Closed-walk bounds for the Γ-matrix Kitaev model on the bilayer kagome lattice, K = (2, 1)

Spins 3/2, each with five anticommuting Hermitian matrices Γ that square to 1, sit on the infinite bilayer kagome lattice. Its 2D cell has six sites (A1 to A6), and A2(0,1) is A2 shifted by (0,1) cells. Each cell's 15 bonds form two symmetry classes:
class 1, K₁ = 2: A1–A2, A1–A2(0,1), A1–A3, A1–A3(−1,1), A2–A3, A2–A3(−1,0), A4–A5, A4–A5(−1,1), A4–A6, A4–A6(0,1), A5–A6, A5–A6(1,0) (in a layer, making separate nets)
class 2, K₂ = 1: A1–A4, A2–A6, A3–A5 (rungs, making dimers)
A site uses a different Γ for each of its bonds in H = Σ K ΓᵢΓⱼ. Bound the ground-state energy per site, e, without assuming a flux sector.

Bounds are rounded outwards (lower ones down, upper ones up), and any percentage after “over” down. Gaps come from the printed bounds.

Kitaev's mapping turns H into free Majorana fermions with conserved bond signs uᵢⱼ = −uⱼᵢ = ±1. For the best signs, e = −⟨|ε|⟩/2, averaged over the eigenvalues ε of Mᵢⱼ = iKuᵢⱼ. Row sums show |ε| ≤ 9. The moments μₙ = ⟨εⁿ⟩ count closed walks, and odd loops cancel against their reverses. Let w₁, w₂, w₃, w₄, w₅ be the mean product of iu around these loops, from −1 (π flux) to 1:
w₁: A1–A2–A6–A4, six squares a cell
w₂: A1–A3–A2(1,0)–A1(1,0)–A3(0,1)–A2(0,1), two hexagons a cell
w₃: A1–A2–A6–A4–A6(0,1)–A2(0,1), six hexagons a cell
w₄: A1–A3–A5–A4–A6(0,1)–A2(0,1), six hexagons a cell
w₅: A1–A2–A6–A4–A5–A3, six hexagons a cell
With ΣK² = 17 at A1,
  μ₂ = 17
  μ₄ = 513 + 32w₁
  μ₆ = 18193 + 2784w₁ + 256w₂ + 192w₃ + 192w₄ + 192w₅
  μ₈ = 698497 + 181440w₁ + 26624w₂ + 21760w₃ + 21760w₄ + 19712w₅ + 41984v
where −1 ≤ v ≤ 1 averages the 156 further loops a cell that 8 steps can trace.

Cauchy–Schwarz gives e ≥ −√μ₂/2 ≥ −2.0616. An even polynomial that touches t = |ε| from above at 3 and 6 uses more:
  32076 + 6075t² − 108t⁴ + t⁶ − 26244t = (t − 3)²(t − 6)²(99 + 18t + t²) ≥ 0.
Averaging gives 26244⟨|ε|⟩ ≤ 98140 − 672w₁ + 256w₂ + 192w₃ + 192w₄ + 192w₅, which is at most 99644, at w₁ = −1, w₂ = 1, w₃ = 1, w₄ = 1 and w₅ = 1. So e ≥ −24911/13122 > −1.8985.

For a trial sector, take u = 1 along each bond as listed, but −1 on A1–A2(0,1), A4–A5(−1,1), A1–A4, A2(0,1)–A3(−1,1), A5(0,1)–A6(1,1) and A1(0,1)–A4(0,1), repeated by (1,0) and (1,−2). Then w₁ = −2/3, w₂ = 1, w₃ = 1/3, w₄ = 1/3 and w₅ = 2/3, and this sector has μ₄ = 1475/3 and μ₆ = 16849. Hölder's inequality gives e ≤ −√(μ₂³/μ₄)/2 ≤ −1.5805, and polynomials under |ε| of degree 8 and 60 give −1.7979 and −1.8614. An uncertified band sum is −1.8615.

Any even polynomial above |ε| on [0, 9] bounds e from below once every loop is given its worst flux. A linear program picks one of each degree, and Sturm's theorem checks it. The last two columns describe the uncertified optimum, and like the gap they use the loop relations.
degree | loop types | e ≥ | with loop relations | relative gap to −1.8614 | touches at t | w₁, w₂, w₃, w₄
2 | 0 | −2.0616 | −2.0616 | 11% | 4.1 | –
4 | 1 | −1.9886 | −1.9886 | 6.8% | 3.7, 9.0 | −1
6 | 5 | −1.8943 | −1.8943 | 1.8% | 2.6, 6.0 | −1, 1, 1, 1
8 | 20 | −1.8943 | −1.8922 | 1.7% | 2.5, 5.9, 9.0 | −1, 1, 1, 1
10 | 110 | −1.8943 | −1.8854 | 1.3% | 2.3, 4.4, 6.1 | −0.97, 1.00, 1.00, 1.00
The 1757 loop relations at degree 10 are among the linear inequalities that follow when two loops' signs fix that of a third.

The best lower bound is the table's entry for degree 10 with loop relations, from a separate polynomial that isn't printed. So −1.8854 ≤ e ≤ −1.8614. At degree 10 with the loop relations, w₁ ≥ −0.06 would force e ≥ −1.8612, so over 53% of those squares have π flux; and w₃ ≤ −0.41 would force e ≥ −1.8613, so over 29% of those hexagons have zero flux. The 0.024 between the bounds is too wide for this energy argument to fix the sign of w₂ or w₃. Only w₁, w₂ and w₃ were tested in this way.